Delsarte–Yudin and Cohn–Woo three-point bounds for 31 axes on ℝP³ with the long-range repulsion −r

N = 31 undirected axes in ℝ⁴ act as classical particles. Two at an angle θ have the distance r = sin θ. (As unit quaternions they are orientations of a rigid body, and θ is half the rotation angle.) The energy E sums −r over all 465 pairs, and E₀ is its minimum.

Bounds are rounded outwards (lower ones down, upper ones up). The percentages that pairs and triples leave or close come from the printed bounds, and shares of the slack are rounded so that they add up.

With t = cos²θ, a pair has f(t) = −(1 − t)^(1/2). The zonal polynomials of ℝP³ are P₁ = (4t − 1)/3, P₂ = (16t² − 12t + 1)/5, P₃ = (64t³ − 80t² + 24t − 1)/7, P₄ = (256t⁴ − 448t³ + 240t² − 40t + 1)/9, … By the addition theorem, each structure factor S_k = 1 + (2/31) Σ_pairs P_k(t) is a sum of squares. For h = Σ c_k P_k,
E = 480.5 c₀ − 15.5 h(1) + Σ_pairs (f − h) + 15.5 Σ_(k≥1) c_k S_k,
so E₀ ≥ 480.5 c₀ − 15.5 h(1) if h ≤ f and c₁, c₂, … ≥ 0.

Where should h touch f? The uniform moments are ⟨t^j⟩ = 1/4, 1/8, 5/64, 7/128, … If S₁ to S_m vanished, a particle's 30 partners would have Σ t^j = 31⟨t^j⟩ − 1 = 27/4, 23/8, 91/64, 89/128, … up to j = m. Rule m, the Gauss or Radau quadrature for these sums, puts w partners at each root t of a polynomial. As f's derivatives are nonnegative, its Hermite interpolant there is an h ≤ f. Each has c_k ≥ 0, and proves E₀ ≥ 15.5 Σ w f. The last column is the rule's own 1 + Σ w P_(m+1)(t), which no real configuration can make negative. All entries are calculated from the unrounded t and w.
m | polynomial | t (w) | f(t) | lower bound | S_(m+1)
1 | 40t − 9 | 9/40 (30) | −0.8803 | −409.36 | −4.3
2 | t(54t − 23) | 0 (14.15), 0.426 (15.85) | −1.000, −0.7577 | −405.476 | −1.8
3 | 336t² − 192t + 11 | 0.065 (19.12), 0.507 (10.88) | −0.9672, −0.7023 | −405.0518 | 0.66
At m = 4, the rule has a root outside (0, 1). Rule 3 has S₅ = 3.8, S₆ = −1.3, S₇ = 1.2, S₈ = 1.2, S₉ = 1.5. Imposing S_k ≥ 0 up to k = 16 gives −405.0372.

For an explicit h of degree 3, round the nodes to 0.05, 0.05, 0.5, 0.5 (doubled where h is tangent). Calculated unrounded and shown to 6 decimals, f's divided differences are
order 0: −0.974679, −0.974679, −0.707107, −0.707107
order 1: 0.512989, 0.594606, 0.707107
order 2: 0.18137, 0.250002
order 3: 0.152514
h = −0.974679 + 0.512989(t − 0.05) + 0.18137(t − 0.05)² + 0.152514(t − 0.05)²(t − 0.5)
= −1.000066 + 0.502859t + 0.089862t² + 0.152514t³
= −0.851203 + 0.492034 P₁ + 0.087658 P₂ + 0.016681 P₃.
Here f − h = (t − 0.05)²(t − 0.5)² f⁽⁴⁾(ξ)/24 ≥ 0, h(1) = −0.25483 and E₀ ≥ −405.054.

Could real particles follow rule 3? Call its shells A, B. The polynomials ℓ_a = Σ ℓ_ak P_k that are 1 on shell a and 0 on the others are 0.5808 − 1.6959 P₁, 0.4192 + 1.6959 P₁. Sums of their products would be uniform averages, so a pair in shell c, at t, would carry 31 Σ ℓ_ak ℓ_bk P_k(t)/n_k − ℓ_a(1)δ_bc − ℓ_b(1)δ_ac triangles with the other sides a and b, where n_k = 1, 9 counts harmonics. The table uses the unrounded t and ℓ.
ab on c | Gram determinant (best signs) | count
AA on A | 0.839 | 10.237
AB on A | 0.456 | 7.882
BB on A | 0.179 | 3
AA on B | 0.456 | 13.848
AB on B | 0.179 | 5.271
BB on B | 0.201 | 4.611
The counts aren't all integers.

For three distinct particles x, y, z let u = x·y, v = x·z, p = y·z − uv and q = (1 − u²)(1 − v²). The zonal polynomials of the azimuths about x become Q₀ = 1, Q₁ = p, Q₂ = (3p² − q)/2, Q₃ = (5p³ − 3pq)/2, Q₄ = (35p⁴ − 30p²q + 3q²)/8, Q₅ = (63p⁵ − 70p³q + 15pq²)/8, … Averaged over triples, for i, j of the parity of k, M_k[i, j] = 29⟨u^i v^j Q_k⟩ + ⟨u^(i+j) (1 − u²)^k⟩ is positive semidefinite, by the same addition theorem, and the Gram determinant requires q ≥ p². A semidefinite program adds this up to total degree D, and interval arithmetic verifies its bound.
D | moments | nearest shells t (w) with w > 0.06, uncertified | lower bound | seconds
12 | 33 | 0.01 (6.8), 0.11 (12.9), 0.52 (10.3) | no gain | 0.3
16 | 63 | 0.005 (5), 0.09 (13.2), 0.19 (1.6), 0.52 (10.2) | −405.0355 | 0.5
20 | 107 | …, 0.05 (9.3), 0.13 (6.9), 0.37 (1.3), 0.52 (9.1), 0.6 (0.2) | −405.0263 | 2.9
24 | 168 | …, 0.04 (7.6), 0.13 (8.5), 0.33 (1), 0.51 (7.6), 0.56 (2.1) | −405.0232 | 19

The best of 1000 numerical descents has, numerically, 17 kinds of site, with t from 0 to 0.618. Its verified energy gives −405.0232 ≤ E₀ ≤ −404.9979. Random positions average −394.70, so the correlation energy (the amount that the upper bound saves) is 10.30. Pairs alone leave 0.38% of the correlation energy. Triples close 0% of that at D = 12, 4.3% at D = 16, 27.7% at D = 20 and 35.6% at D = 24, leaving 0.25%.

At D = 20 the gain over pairs (uncertified) falls to 87% without M₀, 32% without M₁, 21% without M₂, 6% without M₃, 56% without M₄ and 54% without M₅. It stays above 95% without q ≥ p². These tests don't cover the other constraints. At D = 24, S₁ to S₇ are 0, 0.00040, 0.0021, 1.0, 2.7, 0.17, 0.26 in the relaxed optimum (where 0 means under 10⁻⁴) and 1.2×10⁻⁵, 0.00094, 0.018, 1.2, 2.3, 0.23, 0.68 in the trial. On the trial, the certificate's slack comes from M₆ (21%), M₄ (19%), M₅ (16%), penalized triangles (15%), M₃ (12%), M₀ (6%) and smaller terms (11%). No pair's slack can exceed the gap, so interval bounds on it show that a ground state has every r ≥ 0.13.